A wire network of four cells at flux 3/8 per square

1 2 2 3 · ·
1 2 2 4 4 4

Equal digits mark the unit squares of one cell, and thin wires follow the cells' outlines. With f = 3/8 flux quanta per square, bound the lowest eigenvalue λ of (−i d/ds − a)², where a is the vector potential along a wire and junctions are Kirchhoff. In a superconductor, λ sets the Little–Parks shift of Tc.

Bounds are rounded outwards (lower ones down, upper ones up). Percentages come from the printed bounds.

From the picture's lower left corner, the junctions are at A(1, 2), B(3, 2), C(3, 1), D(4, 1), E(1, 0), F(3, 0). A ring of length P whose flux is δ from an integer costs at least (2πδ/P)². Share out each wire's kinetic energy among rings:

cells enclosed | wires | P | flux | level | share | share×level ≥
1 | AE AE′ | 6 | 3/4 | π²/144 | 7/10 | 0.0479
2 | AB AE BC CF EF | 8 | 3/2 | π²/64 | 3/10 | 0.0462
3 | BC BD CD | 4 | 3/8 | 9π²/256 | 1/5 | 0.0693
4 | CD CF DF | 8 | 9/8 | π²/1024 | 1/10 | 0.0009
3, 4 | BC BD CF DF | 10 | 3/2 | π²/100 | 1/2 | 0.0493
1, 2, 3 | AB AE′ BD CD CF EF | 12 | 21/8 | π²/256 | 1/10 | 0.0038
1, 2, 3, 4 | AB AE′ BD DF EF | 16 | 15/4 | π²/1024 | 1/5 | 0.0019

No wire's shares may exceed 1 in all, and each wire collects share×level from every ring through it. The phase θ is for later.

wire | cells beside it | ℓ | θ = 2πf∫x dy | share used | cost per probability
AB | 2 | 2 | 0 | 3/5 | 0.0462 + 0.0038 + 0.0019 = 0.0519
AE | 1, 2 | 2 | −3π/2 | 1 | 0.0479 + 0.0462 = 0.0941
AE′ | 1 | 4 | 0 | 1 | 0.0479 + 0.0038 + 0.0019 = 0.0536
BC | 2, 3 | 1 | −9π/4 | 1 | 0.0462 + 0.0693 + 0.0493 = 0.1648
BD | 3 | 2 | −3π | 1 | 0.0693 + 0.0493 + 0.0038 + 0.0019 = 0.1243
CD | 3, 4 | 1 | 0 | 2/5 | 0.0693 + 0.0009 + 0.0038 = 0.0740
CF | 2, 4 | 1 | −9π/4 | 1 | 0.0462 + 0.0009 + 0.0493 + 0.0038 = 0.1002
DF | 4 | 6 | −9π/2 | 4/5 | 0.0009 + 0.0493 + 0.0019 = 0.0521
EF | 2 | 2 | 0 | 3/5 | 0.0462 + 0.0038 + 0.0019 = 0.0519

The cheapest wire bounds the whole, so λ ≥ 0.0519, set by AB and EF. From above, London's trial state has constant modulus. If its phase winds (1, 2, 0, 1) times around the cells, its loop currents 2πj obey Kirchhoff's equations, with lengths as resistances and winding − flux as the source:

6j₁ − 2j₂ = 1 − 3/4
−2j₁ + 8j₂ − j₃ − j₄ = 2 − 3/2
−j₂ + 4j₃ − j₄ = −3/8
−j₂ − j₃ + 8j₄ = 1 − 9/8

Thus j ≈ (0.06367, 0.06602, −0.08164, −0.01758), and Σj×(right side) ≈ 0.08174. Times 4π², over the total length 21, this gives λ ≤ 0.1537. The windings (1, 1, 0, 1) give the next-lowest value, 0.1787.

Solving on each wire gives an exact count. The levels below k² number Σ⌊kℓ/π⌋ plus the negative pivots of the Hermitian matrix with diagonal Σ cot kℓ and off-diagonals −Σexp(iθ)/sin kℓ.

Here every kℓ is below π, so only the pivots count.

k | pivots, A to F | count
0.3138 | 3.08, 4.90, 7.10, 2.62, 1.41, 0.00042 | 0
0.3139 | 3.08, 4.90, 7.10, 2.61, 1.41, −0.0030 | 1

The count gives 0.098470 ≤ λ ≤ 0.098534. The rings reach 53% of that upper bound, and London's exceeds it by 56%.

The three methods at this and other fields:

flux f | rings' bound, best shares | λ | London's bound | windings
1/12 | 0.0375 | 0.0813 to 0.0814 | 0.0860 | (0, 0, 0, 0)
1/6 | 0.0438 | 0.105 to 0.106 | 0.117 | (0, 1, 0, 1)
1/4 | 0.0385 | 0.0794 to 0.0795 | 0.122 | (1, 1, 0, 1)
1/3 | 0.0322 | 0.0864 to 0.0865 | 0.117 | (1, 1, 0, 1)
3/8 | 0.0549 | 0.098470 to 0.098534 | 0.154 | (1, 2, 0, 1)
5/12 | 0.0348 | 0.0866 to 0.0867 | 0.135 | (1, 2, 0, 1)
1/2 | 0.0304 | 0.0571 to 0.0572 | 0.153 | (1, 2, 0, 2)